Choosing N-representability conditions beyond P, Q and G: 6 electrons in 7 orbitals of the singlet B=C=[C]

The singlet C₂HB (SMILES B=C=[C], with its heavy atoms numbered from the left). It lies along z. Bond lengths in Å: B–C2 1.38; C2–C3 1.27. We keep 6 electrons in 7 delocalized RHF/def2-SVP orbitals, named by their main parts, and freeze the other 12. Filled in the mean field: 1 = sp(C3), 2 = πx(B–C2–C3), 3 = πy(B–C2–C3). Empty: 4 = πx*(B–C2) + πx*(C2–C3), 5 = πy*(B–C2) + πy*(C2–C3), 6 = πx*(B–C2) − πx*(C2–C3), 7 = πy*(B–C2) − πy*(C2–C3).

H = Σ h_pq E_pq + ½ Σ (pq|rs)(E_pq E_rs − δ_qr E_ps), where E_pq = a_p†a_q + b_p†b_q, and a and b annihilate up and down electrons. Our bounds are for this finite model, defined by these rounded integrals, with h_pq = h_qp, (pq|rs) = (qp|rs) = (rs|pq) and all others zero. Repulsion integrals under 8 were replaced by their mean field. All energies are in millihartree.
h11 = −2355, h22 = −2220, h33 = −2220, h44 = −1761, h55 = −1761, h66 = −1855, h77 = −1855, h24 = 290, h26 = 104, h35 = 290, h37 = 104, h46 = 340, h57 = 340
(11|11) = 636, (11|22) = 317, (11|33) = 317, (11|44) = 313, (11|55) = 313, (11|66) = 377, (11|77) = 377, (22|22) = 425, (22|33) = 392, (22|44) = 334, (22|55) = 317, (22|66) = 420, (22|77) = 393, (33|33) = 425, (33|44) = 317, (33|55) = 334, (33|66) = 393, (33|77) = 420, (44|44) = 369, (44|55) = 339, (44|66) = 354, (44|77) = 334, (55|55) = 369, (55|66) = 334, (55|77) = 354, (66|66) = 446, (66|77) = 414, (77|77) = 446
(12|12) = 15, (13|13) = 15, (14|14) = 31, (15|15) = 31, (16|16) = 40, (17|17) = 40, (23|23) = 16, (24|24) = 80, (26|26) = 92, (27|27) = 10, (35|35) = 80, (36|36) = 10, (37|37) = 92, (45|45) = 15, (46|46) = 106, (47|47) = 8, (56|56) = 8, (57|57) = 106, (67|67) = 16
(11|24) = −118, (11|26) = 55, (11|35) = −118, (11|37) = 55, (11|46) = −150, (11|57) = −150, (22|24) = −27, (22|26) = −71, (22|35) = −24, (22|37) = −60, (22|46) = −23, (22|57) = −21, (33|24) = −24, (33|26) = −60, (33|35) = −27, (33|37) = −71, (33|46) = −21, (33|57) = −23, (44|24) = 8, (44|26) = 18, (44|37) = 9, (44|46) = 8, (55|26) = 9, (55|35) = 8, (55|37) = 18, (55|57) = 8, (66|24) = −40, (66|26) = −52, (66|35) = −36, (66|37) = −45, (66|46) = −41, (66|57) = −36, (77|24) = −36, (77|26) = −45, (77|35) = −40, (77|37) = −52, (77|46) = −36, (77|57) = −41
(12|14) = −21, (12|16) = 22, (13|15) = −21, (13|17) = 22, (14|16) = −35, (15|17) = −35, (23|45) = 9, (23|67) = 14, (24|26) = −14, (24|35) = 67, (24|37) = −12, (24|46) = 86, (24|57) = 73, (26|35) = −12, (26|37) = 72, (26|46) = −26, (26|57) = −21, (27|36) = 10, (35|37) = −14, (35|46) = 73, (35|57) = 86, (37|46) = −21, (37|57) = −26, (45|67) = 10, (46|57) = 89, (47|56) = 8

How cheaply can we bound the energy E of the lowest singlet to within 4? The variational 2-RDM (two-electron reduced density matrix) lower bound, or bootstrap, is a semidefinite program. Its unknowns are the one- and two-body moments (expectation values), and it minimizes ⟨H⟩ under conditions that the true state meets. The moments that it finds, the minimizer, need not be those of any state. They can be taken real, and averaged over spin rotations and the changes of orbitals' signs that leave H unchanged. We start with the sum rules ⟨N⟩ = 6, ⟨E_pq N⟩ = 6⟨E_pq⟩ and ⟨S²⟩ = 0, and with ⟨O†O⟩ ≥ 0 for every O that removes two electrons (the P condition), adds two (Q) or moves one (G). At each step we try further conditions, going on to larger ones, up to a limit, if none gains much. We shortlist them by their results, and from that list keep the cheapest that meets the target, or else the cheapest that gains at least half as much as the best.

For orbital 1, say, α1 = a1†a1, β1 = b1†b1, α1′ = 1 − α1, n1 = E11, m1 = 2 − n1, S1 is its spin, and z1, s1 and d1 project on zero, single and double occupation. A configuration lists the number of electrons in each orbital. The upper bound comes from a truncated configuration-interaction (CI) trial state, here multireference CISD (up to two electrons moved from 2220000 or 2111100), at −8176.84. Its main configurations, with their weights rounded down, are 2220000 89.7%, 2111100 3.4%, 2022000 1.0%, 2200200 1.0%, 2110011 0.86%, 2020020 0.48%. We build several such states with the help of full CI, which is affordable here, and pick one with a small error. Full CI also guides the search, by showing how much is left to gain. Numbers are computed in floating point unless they are called proved. Proved bounds are rounded outwards. Unproved energies and gains can be off by 1 in their last digit, as we round them so that they add up. Working uses the printed numbers, an expectation value given without working uses the unrounded moments, and a 0 may be a small number rounded.

Step 1. P, Q and G give −8196.90, which leaves a gap of 20.06. We show a few of the moments, rounded, in units of 10⁻³. We mostly pick ones that differ a lot from the trial state's, or that a test below depends on.
moment | meaning | trial state | minimizer
m1m2 | holes in sp(C3) times holes in πx(B–C2–C3) | 1 | 117
m1m3 | holes in sp(C3) times holes in πy(B–C2–C3) | 1 | 117
m2n4 | holes in πx(B–C2–C3) times electrons in orbital 4 | 94 | 140
m2n6 | holes in πx(B–C2–C3) times electrons in orbital 6 | 38 | 92
E31² | a pair from sp(C3) to πy(B–C2–C3) | 16 | 26
E62² | a pair from πx(B–C2–C3) to orbital 6 | −132 | −203
E72E63 | electrons from πx(B–C2–C3) to orbital 7 and from πy(B–C2–C3) to orbital 6 | 49 | −2
Against the trial state, the minimizer changes the terms of H that move no electrons by +29.9. Among the others, it saves most on moving two electrons from πx(B–C2–C3) and πy(B–C2–C3) to orbitals 6 and 7 (−7.8), then a pair from πx(B–C2–C3) to orbital 6 (−6.6), then a pair from πy(B–C2–C3) to orbital 7 (−6.6).
With K = n4 + n5 + n6 + n7 electrons excited, ⟨K(K − 1)⟩/⟨K⟩ would be 1 for double excitations alone. It is 1.13 in the trial state and 2.63 in the minimizer, whose excitations come in larger bunches.

Erdahl's T1 condition is ⟨O†O + OO†⟩ ≥ 0 for any sum O of products of three annihilators. The three-body terms cancel. T2 is like T1, but for products of a creator followed by two annihilators. The negative eigenvalues of the whole T1 matrix, over spin orbitals, add up to −718 in those units, with most weight on products of the orbitals 236 (8%), 237 (8%), 145 (8%) and 234 (5%). Those of T2 add up to −3875, led by 1†23 (5%), 2†15 (3%), 3†14 (3%) and 2†14 (2%).

To find the numbered tests, we scan thousands of simple inequalities at the minimizer, and pick a few that it breaks, favouring short ones with a large estimated gain. For contrast, we sometimes add one that it meets.

(1) An orbital that is empty or doubly occupied acts as a spin ½ (Anderson's pseudospin), which adding a pair flips. W = ¼[(n1 − 1)(n3 − 1) + (E13² + E31²)] is a product of the pseudospins of sp(C3) and πy(B–C2–C3). It is ¼ or −¾ if neither is singly occupied, and otherwise 0. So W ≤ ¼(1 − s3).
⟨¼(1 − s3) − W⟩ = ⟨¼ m1 + ½ z3 − ¼ m1m3 − ½ E31²⟩ = ¼(80) + ½(28) − ¼(117) − ½(26) = −8.25, which is impossible. The trial state gives 9.5. Mixing in 8.25/17.75 ≈ 46% of the trial state would repair it, so alone it can close at most that much of the gap.

(2) X = α4 + α6 − α2′ takes integer values, so X(X − 1) ≥ 0.
⟨½X(X − 1)⟩ = ⟨α2′ − α2′α4 − α2′α6 + α4α6⟩ = 54 − 44 − 25 + 12 = −3, which is impossible. The trial state gives 0.4.

T2′ extends T2 by letting each of its two squares add its own single annihilators, on any of the same orbitals, to O. Braces limit O to some orbitals. Three sets in braces give the orbitals for each of O's three factors. Doublet or quartet limits O to that spin. We can ask that a few orbitals have a positive reduced density matrix, with only the electron numbers and spins that the other orbitals can complete. Its higher moments are new unknowns, shared with any other condition on those orbitals.
A condition's cost is its number of Lagrange multipliers: one for an equation or inequality, and r(r + 1)/2 for each spin block with r rows, which makes 3724 for P, Q and G. Its least eigenvalue is that of its matrix at the current minimizer, in the moments' units, with a row for each distinct product of operators. Its gain is the rise in the bound when we add it and solve again. A density matrix has a row for each allowed state. Higher moments are chosen to make the least eigenvalue as large as possible, even where kept conditions share them.
To search for good orbitals for a type of condition, we estimate the gains of many choices, solve with up to three of the most promising, and list the best. Other candidates may just take the orbitals of a numbered test. In all we solve with 30 conditions, and list 12. From a long list like this one we also drop some at random, but never the best of all.
condition | cost | least eigenvalue | gain
(1) alone | 1 | – | 0.20
density matrix of {1,3} | 15 | −3.9 | 0.20
T2 on {1,3} | 39 | −8.5 | 0.09
(1) for every choice of orbitals | 42 | – | 0.36
density matrix of {2,4,6} | 105 | −0.67 | 1.67
T2 on {2,4,6}†{1}{3,5,7} | 216 | −19 | 1.20
T1 on {1,3,5,7} | 220 | −15 | 1.86
T2 on {1,2,3} | 423 | −18 | 0.58
T2′ on {1}†{2,4,6}{3,5,7} | 573 | −19 | 0.78
T1 on {1,3,4,5,7} | 875 | −18 | 2.31
density matrix of {1,3,5,7} | 902 | −0.52 | 4.59
quartet T2 on {1,2,3,4,5} | 1275 | −24 | 1.87
We keep T1 on {1,3,4,5,7}, and the gap falls to 17.75.

Step 2.
moment | meaning | trial state | minimizer
d6 | orbital 6 doubly occupied | 6 | 18
m1 | holes in sp(C3) | 30 | 80
m1m2 | holes in sp(C3) times holes in πx(B–C2–C3) | 1 | 114
m2n6 | holes in πx(B–C2–C3) times electrons in orbital 6 | 38 | 91
E62² | a pair from πx(B–C2–C3) to orbital 6 | −132 | −205
⟨K(K − 1)⟩/⟨K⟩ is 2.37, against 1.13 in the trial state.

The negative eigenvalues of T1 add up to −506, led by 236 (10%), 145 (8%), 237 (8%) and 246 (7%). Those of T2 add up to −2722, led by 1†23 (4%), 2†15 (4%), 2†14 (3%) and 5†26 (2%).

(3) This tests the amplitude for moving a pair from πx(B–C2–C3) to orbital 4 with the T1 operators u = a2b2a6, v = a1b1a4 and w = a4b4a6, writing (u,v) for ⟨u†v + vu†⟩.
(u,u) = ⟨α2β2α6 + α2′β2′α6′⟩ = ⟨α6 + α2′β2′ − α2′α6 − β2′α6⟩ = 25 + 28 − 24 − 21 = 8
(v,v) = ⟨α1β1α4 + α1′β1′α4′⟩ = ⟨α4 + α1′β1′ − α1′α4 − β1′α4⟩ = 49 + 35 − 24 − 25 = 35
(w,w) = ⟨α4β4α6 + α4′β4′α6′⟩ = ⟨1 − α4 − β4 − α6 + α4β4 + α4α6 + β4α6⟩ = 1000 − 49 − 49 − 25 + 26 + 12 + 15 = 930
(u,v) = 0
(u,w) = ⟨a4†b4†b2a2⟩ = −114
(v,w) = ⟨−a6†b4†b1a1⟩ = −72
For O = 7u + 2v + w, (O,O) = 49(8) + 4(35) + 930 + 28(0) + 14(−114) + 4(−72) = −422, which is impossible. The trial state gives 384.

(4) W = ¼[(n1 − 1)(n2 − 1) + (E12² + E21²)] is a product of the pseudospins of sp(C3) and πx(B–C2–C3). It is ¼ or −¾ if neither is singly occupied, and otherwise 0. So W ≤ ¼(1 − s2).
⟨¼(1 − s2) − W⟩ = ⟨¼ m1 + ½ z2 − ¼ m1m2 − ½ E21²⟩ = ¼(80) + ½(28) − ¼(114) − ½(24) = −6.5, which is impossible. The trial state gives 9.5.

(5) The spin of πy(B–C2–C3) can couple to orbital 6 only while that holds one electron, and S3·S6 is −¾ in a singlet and ¼ in a triplet. So S3·S6 ≤ ¼ s6.
⟨¼ s6 − S3·S6⟩ = ¼(13) − 6 = −2.75, which is impossible. The trial state gives 3. So alone it can close at most 2.75/5.75 ≈ 48% of the gap.

Three-positivity is ⟨O†O⟩ ≥ 0 for every O with terms of degree one and three, with the three-body moments as new unknowns.
We solve with 27 conditions, and list 12.
condition | cost | least eigenvalue | gain
(5) alone | 1 | – | 0.08
(3) with any coefficients | 6 | −7.9 | 0.44
density matrix of {3,6} | 15 | −1.4 | 0.08
(4) for every choice of orbitals | 42 | – | 0.15
density matrix of {2,4,6} | 105 | −0.72 | 1.37
T2 on {1,2,4} | 423 | −17 | 0.59
T1 on {1,2,4,5,6} | 875 | −18 | 1.94
density matrix of {1,3,5,7} | 902 | −0.20 | 2.30
three-positivity on {2,4,6} | 1094 | −4.9 | 1.29
T2 on {1,2,4,6}†{1,2}{1,4,6} | 1200 | −16 | 1.66
T1 on {2,3,4,5,6,7} | 2695 | −15 | 4.00
T2′ on {1,2,4,6} | 2928 | −26 | 3.03
We keep the density matrix of {1,3,5,7}, and the gap falls to 15.45.

Step 3.
moment | meaning | trial state | minimizer
m1 | holes in sp(C3) | 30 | 72
z1 | sp(C3) empty | 15 | 33
m1m2 | holes in sp(C3) times holes in πx(B–C2–C3) | 1 | 107
m2n6 | holes in πx(B–C2–C3) times electrons in orbital 6 | 38 | 87
E72E63 | electrons from πx(B–C2–C3) to orbital 7 and from πy(B–C2–C3) to orbital 6 | 49 | −7
⟨K(K − 1)⟩/⟨K⟩ is 2.12, against 1.13 in the trial state.

The negative eigenvalues of T1 add up to −443, led by 236 (11%), 145 (10%), 237 (6%) and 234 (5%).

(6) This tests the amplitude for moving a pair from πx(B–C2–C3) to orbital 4 with the T1 operators u = a2b2a6, v = a1b1a4, w = a2b2a4 and x = a4b4a6.
(u,u) = ⟨α2β2α6 + α2′β2′α6′⟩ = ⟨α6 + α2′β2′ − α2′α6 − β2′α6⟩ = 24 + 27 − 23 − 20 = 8
(v,v) = ⟨α1β1α4 + α1′β1′α4′⟩ = ⟨α4 + α1′β1′ − α1′α4 − β1′α4⟩ = 46 + 33 − 23 − 24 = 32
(w,w) = ⟨α2β2α4 + α2′β2′α4′⟩ = ⟨α4 + α2′β2′ − α2′α4 − β2′α4⟩ = 46 + 27 − 43 − 24 = 6
(x,x) = ⟨α4β4α6 + α4′β4′α6′⟩ = ⟨1 − α4 − β4 − α6 + α4β4 + α4α6 + β4α6⟩ = 1000 − 46 − 46 − 24 + 25 + 12 + 14 = 935
(u,v) = 0
(u,w) = ⟨a6†a4 − a6†a4α2′ − a6†a4β2′⟩ = −9 − (−9) − (−7) = 7
(u,x) = ⟨a4†b4†b2a2⟩ = −115
(v,w) = ⟨a2†b2†b1a1⟩ = 12
(v,x) = ⟨−a6†b4†b1a1⟩ = −71
(w,x) = ⟨−a6†b4†b2a2⟩ = −11
For O = 7u + 3v − 3w + x, (O,O) = 49(8) + 9(32) + 9(6) + 935 + 42(0) − 42(7) + 14(−115) − 18(12) + 6(−71) − 6(−11) = −811, which is impossible. The trial state gives 592.

(7) This tests the amplitude for moving an electron from πx(B–C2–C3) to orbital 4 with the T2′ operators u = b1†a1b4, v = b1†a1b6, w = α1′a2 and x = β1′a2.
(u,u) = ⟨α1β1′β4 + α1′β1β4′⟩ = ⟨α1′ − α1′β1′ − α1′β4 + β1′β4⟩ = 36 − 33 − 24 + 23 = 2
(v,v) = ⟨α1β1′β6 + α1′β1β6′⟩ = ⟨α1′ − α1′β1′ − α1′β6 + β1′β6⟩ = 36 − 33 − 18 + 18 = 3
(w,w) = ⟨α1′α2 + α1′α2′⟩ = ⟨α1′⟩ = 36
(x,x) = ⟨β1′α2 + β1′α2′⟩ = ⟨β1′⟩ = 36
(u,v) = ⟨−b6†b4α1′ + b6†b4β1′⟩ = −(−8) + (−6) = 2
(u,w) = ⟨−a1†b4†b1a2⟩ = −5
(u,x) = ⟨a1†b4†b1a2⟩ = 5
(v,w) = ⟨−a1†b6†b1a2⟩ = 4
(v,x) = ⟨a1†b6†b1a2⟩ = −4
(w,x) = ⟨α1′β1′⟩ = 33
For O = u − v + w − x, (O,O) = 2 + 3 + 36 + 36 − 2(2) + 2(−5) − 2(5) − 2(4) + 2(−4) − 2(33) = −29, which is impossible. The trial state gives 0.

(8) Let T = S1 + S6 + S7, the spin of orbitals 1, 6 and 7, and X = s7 − s1 − s6. If just 7 is singly occupied, X = 1 and a spin is left over, so T² ≥ ¾. Otherwise X ≤ 0. So T² ≥ ¾X.
⟨T² − ¾X⟩ = ⟨(3/2) s1 + (3/2) s6 + 2 S1·S6 + 2 S1·S7 + 2 S6·S7⟩ = (3/2)(7) + (3/2)(12) + 2(0) + 2(−1) + 2(−8) = 10.5, so it holds. The trial state gives 23.6.

We solve with 12 conditions, and list 7.
condition | cost | least eigenvalue | gain
(7) alone | 1 | – | 0.52
density matrix of {1,6,7} | 105 | 0.04 | 0.00
T1 on {4,6}{1,2,4}{1,2,4} | 130 | −13 | 0.95
T1 on {1,2,4,6} | 220 | −15 | 1.43
density matrix of {1,2,4,6} | 902 | −0.55 | 5.48
three-positivity on {2,4,6} | 1094 | −5.1 | 1.14
T1 on {2,3,4,5,6,7} | 2695 | −14 | 3.76
We keep the density matrix of {1,2,4,6}, and the gap falls to 9.97.

Step 4. The unit is now 10⁻⁴.
moment | meaning | trial state | minimizer
m1 | holes in sp(C3) | 298 | 610
m1m2 | holes in sp(C3) times holes in πx(B–C2–C3) | 8 | 390
m1m3 | holes in sp(C3) times holes in πy(B–C2–C3) | 8 | 392
E64 | an electron from orbital 4 to orbital 6 | −181 | −212
E75 | an electron from orbital 5 to orbital 7 | −181 | −212
Against the trial state, the minimizer changes the terms of H that move no electrons by +21.9. Among the others, it saves most on moving an electron from orbital 4 to orbital 6 (−5.4), then an electron from orbital 5 to orbital 7 (−5.3), then a pair from πx(B–C2–C3) to orbital 6 (−3.4).
⟨K(K − 1)⟩/⟨K⟩ is 1.58, against 1.13 in the trial state.

The negative eigenvalues of T1 add up to −2349, led by 237 (10%), 236 (10%), 145 (9%) and 156 (5%). Those of T2 add up to −6897, led by 5†26 (3%), 4†37 (3%), 2†15 (3%) and 3†14 (3%).

We solve with 11 conditions, and list 6.
condition | cost | least eigenvalue | gain
T1 on {2,3,4,5,6} | 875 | −48 | 0.20
density matrix of {2,3,6,7} | 902 | −0.90 | 0.79
T2 on {2,4,6,7}†{2,3}{3,4,6} | 1200 | −26 | 0.10
T1 on {2,3,4,5,6,7} | 2695 | −66 | 1.54
all of T1 | 6958 | −88 | 3.11
T2 on {2,3,4,5,6,7}†{2,3}{3,4,5,6,7} | 8040 | −46 | 0.76
We keep all of T1, and the gap falls to 6.86.

Step 5.
moment | meaning | trial state | minimizer
m1 | holes in sp(C3) | 298 | 477
m1m2 | holes in sp(C3) times holes in πx(B–C2–C3) | 8 | 210
m1m3 | holes in sp(C3) times holes in πy(B–C2–C3) | 8 | 210
E42² | a pair from πx(B–C2–C3) to orbital 4 | −1978 | −2360
E53² | a pair from πy(B–C2–C3) to orbital 5 | −1978 | −2360
⟨K(K − 1)⟩/⟨K⟩ is 1.44, against 1.13 in the trial state.

The whole T1 matrix has hardly any negative part. The negative eigenvalues of T2 add up to −2212, led by 6†26 (3%), 7†37 (3%), 6†36 (2%) and 7†27 (2%).

We solve with 10 conditions, and list 7.
condition | cost | least eigenvalue | gain
density matrices of {1,2,3}, {1,2,5}, {1,2,7} and {1,3,4} | 420 | 0.81 | 0.00
density matrix of {3,5,6,7} | 902 | −0.39 | 0.46
T1 on {1,2,3,4,5,6} | 2695 | 4.2 | 0.00
T2 on {2,3,4,5,6,7}†{2,3,6}{2,4,6,7} | 8745 | −18 | 0.19
T2 on {2,3,4,5,6,7}†{2,3,5,6,7}{3,4,5,6,7} | 25005 | −34 | 0.80
T2 on {2,3,4,5,6,7} | 27531 | −35 | 0.90
T2′ on {2,3,4,5,6,7} | 30201 | −66 | 3.35
We keep T2′ on {2,3,4,5,6,7}, and the gap falls to 3.51.

These five additions cost 39838, and meet the target. Leaving out each addition in turn would lose 0.00, 0.13, 0.13, 0.02 and 3.35. So all of T1, the costliest that the target can spare, could now be dropped, which would save 6958 and leave a gap of 3.53. For comparison, P, Q and G would leave 9.90 with all of T1 at a cost of 6958, or 2.71 with all of T2′ at a cost of 74781.

For the conditions that we kept, the Lagrange multipliers write H as a constant plus terms with nonnegative expectation values (a sum-of-squares certificate, too long to print). Rounding them and the trial state, checking in exact arithmetic and rounding the result outwards proves −8180.36 ≤ E ≤ −8176.84.
Evaluating the certificate in the trial state shows where the remaining gap is, rounded so as to add up: 0.44 in P, 0.63 in Q, 0.45 in G, 0.17 in the density matrix of {1,3,5,7}, 0.17 in the density matrix of {1,2,4,6}, 0.02 in all of T1 and 1.63 in T2′ on {2,3,4,5,6,7}. The other condition has under 0.01. Full CI gives −8178.91, so 2.07 of the gap is the trial state's own error.